Eleven impenetrable particles of unequal masses

Point particles of masses 1, 4, 6, 6, 4, 6, 6, 1, 6, 4 and 2 keep that order in a hard box of length 1. H = −Σ(1/mᵢ)∂ᵢ², and ψ vanishes at every contact, so this is a billiard in an 11-simplex. Bound its ground energy E, in units of π².

Bounds are rounded outwards (lower ones down, upper ones up). Percentages come from the printed bounds.

Equal masses m are free fermions with E = 506/m, and adding mass lowers E, so 253/3 ≤ E ≤ 506.

Let s₀, …, s₁₁ be the gaps. Their product φ is positive, and its local energy Hφ/φ, whose minimum is a lower bound (Barta), is 2/(s₀s₁) + 1/(2s₁s₂) + 1/(3s₂s₃) + 1/(3s₃s₄) + 1/(2s₄s₅) + 1/(3s₅s₆) + 1/(3s₆s₇) + 2/(s₇s₈) + 1/(3s₈s₉) + 1/(2s₉s₁₀) + 1/(s₁₀s₁₁). Apply AM–GM with the weights (8, 3, 3, 3, 4, 3, 2, 7, 2, 3, 6)/44. The resulting monomial is least at s = (8, 11, 6, 6, 7, 7, 5, 9, 9, 5, 9, 6)/88, so π²E ≥ 8×44³/(5¹⁰·6¹⁸·7²¹·8¹⁶·9²⁷·11¹¹·12¹⁶·16⁴·18⁹)^(1/44), or E ≥ 106.0.

Dropping the kinetic energy of every (k + 1)-th particle turns it into a wall that may stand anywhere. A block between walls costs e/length², and by Hölder the blocks together cost at least (Σ∛e)³. Unequal blocks are triangles and tetrahedra, certified by finite elements. Their e and all cube roots are rounded down.

k | frozen particles | blocks' masses and e | cost
1 | 1, 3, 5, 7, 9, 11 | (4) 1/4; (6) 1/6; (6) 1/6; (1) 1; (4) 1/4 | (0.629 + 0.550 + 0.550 + 1 + 0.629)³ ≥ 37.86
1 | 2, 4, 6, 8, 10 | (1) 1; (6) 1/6; (4) 1/4; (6) 1/6; (6) 1/6; (2) 1/2 | (1 + 0.550 + 0.629 + 0.550 + 0.550 + 0.793)³ ≥ 67.51
2 | 1, 4, 7, 10 | (4, 6) 1.031; (4, 6) 1.031; (1, 6) 2.475; (2) 1/2 | (1.010 + 1.010 + 1.352 + 0.793)³ ≥ 72.25
2 | 2, 5, 8, 11 | (1) 1; (6, 6) 5/6; (6, 6) 5/6; (6, 4) 1.031 | (1 + 0.941 + 0.941 + 1.010)³ ≥ 58.95
2 | 3, 6, 9 | (1, 4) 2.812; (6, 4) 1.031; (6, 1) 2.475; (4, 2) 1.821 | (1.411 + 1.010 + 1.352 + 1.221)³ ≥ 124.5
3 | 1, 5, 9 | (4, 6, 6) 2.713; (6, 6, 1) 5.220; (4, 2) 1.821 | (1.394 + 1.734 + 1.221)³ ≥ 82.25
3 | 2, 6, 10 | (1) 1; (6, 6, 4) 2.713; (6, 1, 6) 4.941; (2) 1/2 | (1 + 1.394 + 1.703 + 0.793)³ ≥ 116.9
3 | 3, 7, 11 | (1, 4) 2.812; (6, 4, 6) 2.662; (1, 6, 4) 5.857 | (1.411 + 1.385 + 1.802)³ ≥ 97.20
3 | 4, 8 | (1, 4, 6) 5.678; (4, 6, 6) 2.713; (6, 4, 2) 4.058 | (1.784 + 1.394 + 1.595)³ ≥ 108.7

Each particle moves in k of its k + 1 rows, so E ≥ 37.86 + 67.51 ≥ 105.3, E ≥ (72.25 + 58.95 + 124.5)/2 ≥ 127.8 and E ≥ (82.25 + 116.9 + 97.20 + 108.7)/3 ≥ 135.0. From above, try Πsᵃ, with a power a for each gap.

gap | adjacent Σ1/m | a | Σ(1/m)/(2a − 1) | mean s
s₀ | 1 | 7/4 | 2/5 | 4.5/46.5 = 0.097
s₁ | 1 + 1/4 = 5/4 | 7/4 | 1/2 | 4.5/46.5 = 0.097
s₂ | 1/4 + 1/6 = 5/12 | 5/4 | 5/18 | 3.5/46.5 = 0.075
s₃ | 1/6 + 1/6 = 1/3 | 5/4 | 2/9 | 3.5/46.5 = 0.075
s₄ | 1/6 + 1/4 = 5/12 | 5/4 | 5/18 | 3.5/46.5 = 0.075
s₅ | 1/4 + 1/6 = 5/12 | 5/4 | 5/18 | 3.5/46.5 = 0.075
s₆ | 1/6 + 1/6 = 1/3 | 5/4 | 2/9 | 3.5/46.5 = 0.075
s₇ | 1/6 + 1 = 7/6 | 7/4 | 7/15 | 4.5/46.5 = 0.097
s₈ | 1 + 1/6 = 7/6 | 7/4 | 7/15 | 4.5/46.5 = 0.097
s₉ | 1/6 + 1/4 = 5/12 | 5/4 | 5/18 | 3.5/46.5 = 0.075
s₁₀ | 1/4 + 1/2 = 3/4 | 3/2 | 3/8 | 4/46.5 = 0.086
s₁₁ | 1/2 | 5/4 | 1/3 | 3.5/46.5 = 0.075

With Σ(2a + 1) = 46.5 and the fourth column's sum, Dirichlet's integral gives π²E ≤ 45.5×44.5×(295/72)/4. A polynomial factor improves on it:

degree | terms | E ≤ | excess over 135.0 | time
0 | 1 | 210.2 | 56% | 5 ms
1 | 12 | 207.3 | 54% | 6 ms
2 | 78 | 189.2 | 40% | 10 ms
3 | 364 | 185.0 | 37% | 0.2 s

So 135.0 ≤ E ≤ 185.0, where the lower bound is that of k = 3. The last trial state has the mean gaps (0.097, 0.104, 0.073, 0.068, 0.073, 0.073, 0.069, 0.102, 0.102, 0.074, 0.088, 0.077).